Consistent marginals for a spin-½ Heisenberg strip with four sites, one triangle and one pendant spin per cell

Each cell n ∈ ℤ has spins aₙ, bₙ, cₙ and dₙ of length ½ (ħ = 1), and

H = Σₙ [aₙ·bₙ + aₙ·cₙ + aₙ·aₙ₊₁ + bₙ·cₙ + cₙ·dₙ].

Bound the ground-state energy per cell, e, by requiring a cluster's density matrix to look translation invariant.

Gaps and percentages come from the printed, rounded numbers.

On the consecutive sites a₁, b₁, c₁, d₁, a₂, b₂, c₂ (written a₁…c₂), sharing each term equally among its copies gives

K = (1/2) (a₁·b₁ + a₂·b₂ + a₁·c₁ + a₂·c₂ + b₁·c₁ + b₂·c₂) + a₁·a₂ + c₁·d₁,

whose translates add up to H. The sectors of K begin at −1.985 for total spin ½ (14 multiplets), −1.563 for 3/2 (14), −0.378 for 5/2 (6) and 1.25 for 7/2 (1). The lowest is a root of 32λ³ + 96λ² + 66λ + 3. So e ≥ −1.985 (bounds are verified and rounded outwards). Averaged over translations, the true state has the same reduced density matrix (marginal) on a₁b₁c₁ and a₂b₂c₂, and minimizing ⟨K⟩ under that condition raises the bound to −1.845. To see what matters, each row below requires one more operator to have the same mean on all its copies in the cluster. Each was picked for its gain and simplicity, from up to 13 tried at that step.

operator | copies' means in the previous optimal density matrix | e ≥ | part of the full gain so far
bₙ·cₙ | −0.18, −0.75 | −1.851 | 96%
aₙ·cₙ | 0.01, −0.16 | −1.847 | 99%

The multipliers of these conditions add terms that cancel between translates. Rounded, they give the certificate

K′ = 0.5 a₁·b₁ + 0.5 a₂·b₂ + 0.65 a₁·c₁ + 0.35 a₂·c₂ + a₁·a₂ + 0.85 b₁·c₁ + 0.15 b₂·c₂ + c₁·d₁.

The sectors of K′ begin at −1.8472 for total spin ½, −1.758 for 3/2, −0.522 for 5/2 and 1.25 for 7/2. So e ≥ −1.848. The last row's −1.847 uses the multipliers before rounding, and the full −1.845 uses all the conditions, in separate certificates.

Matrix-product states of bond dimension χ give e ≤ −1.507 (χ = 2), −1.619 (χ = 4), −1.644 (χ = 8) and −1.649 (χ = 16 to 32). The best product state found has −0.875, so the correlation energy is about 0.774. The table's three lower bounds impose no condition, equal means for the terms of H, and equal marginals. The gap from the third to −1.649 is given relative to the correlation energy.

best cluster tried of each length | states | no condition | terms of H | marginals | gap | time
a₁…a₂ | 32 | −1.869 | −1.869 | −1.869 | 28% | 0.05 s
a₁…b₂ | 64 | −1.876 | −1.869 | −1.869 | 28% | 0.07 s
a₁…c₂ | 128 | −1.985 | −1.845 | −1.845 | 25% | 0.09 s
a₁…d₂ | 256 | −1.845 | −1.845 | −1.845 | 25% | 0.1 s
a₁…a₃ | 512 | −1.748 | −1.696 | −1.691 | 5.4% | 0.2 s
d₁…a₄ | 1024 | −1.748 | −1.696 | −1.687 | 4.9% | 0.3 s
d₁…b₄ | 2048 | −1.773 | −1.696 | −1.683 | 4.4% | 1 s
b₁…a₄ | 4096 | −1.816 | −1.696 | −1.674 | 3.2% | 7 s

Hence −1.674 ≤ e ≤ −1.649. The lower bound comes from the marginals on b₁…a₄, by a separate certificate that is not printed. On b₁…a₄, operators outside H close 47% of the gap left at −1.696.

uncertified mean | optimum on 7 spins | on 12 | trial state
aₙ·bₙ | −0.276 | −0.455 | −0.510
aₙ·cₙ | −0.006 | −0.007 | 0.001
aₙ·aₙ₊₁ | −0.632 | −0.348 | −0.294
bₙ·cₙ | −0.287 | −0.166 | −0.136
cₙ·dₙ | −0.645 | −0.697 | −0.710

The optimum has entropy 1.02 bits on a₁…c₂ but 2.42 on a₁b₁c₁, a drop that no translation-invariant state can have. On b₁…a₄ the drop is 0.43 bits.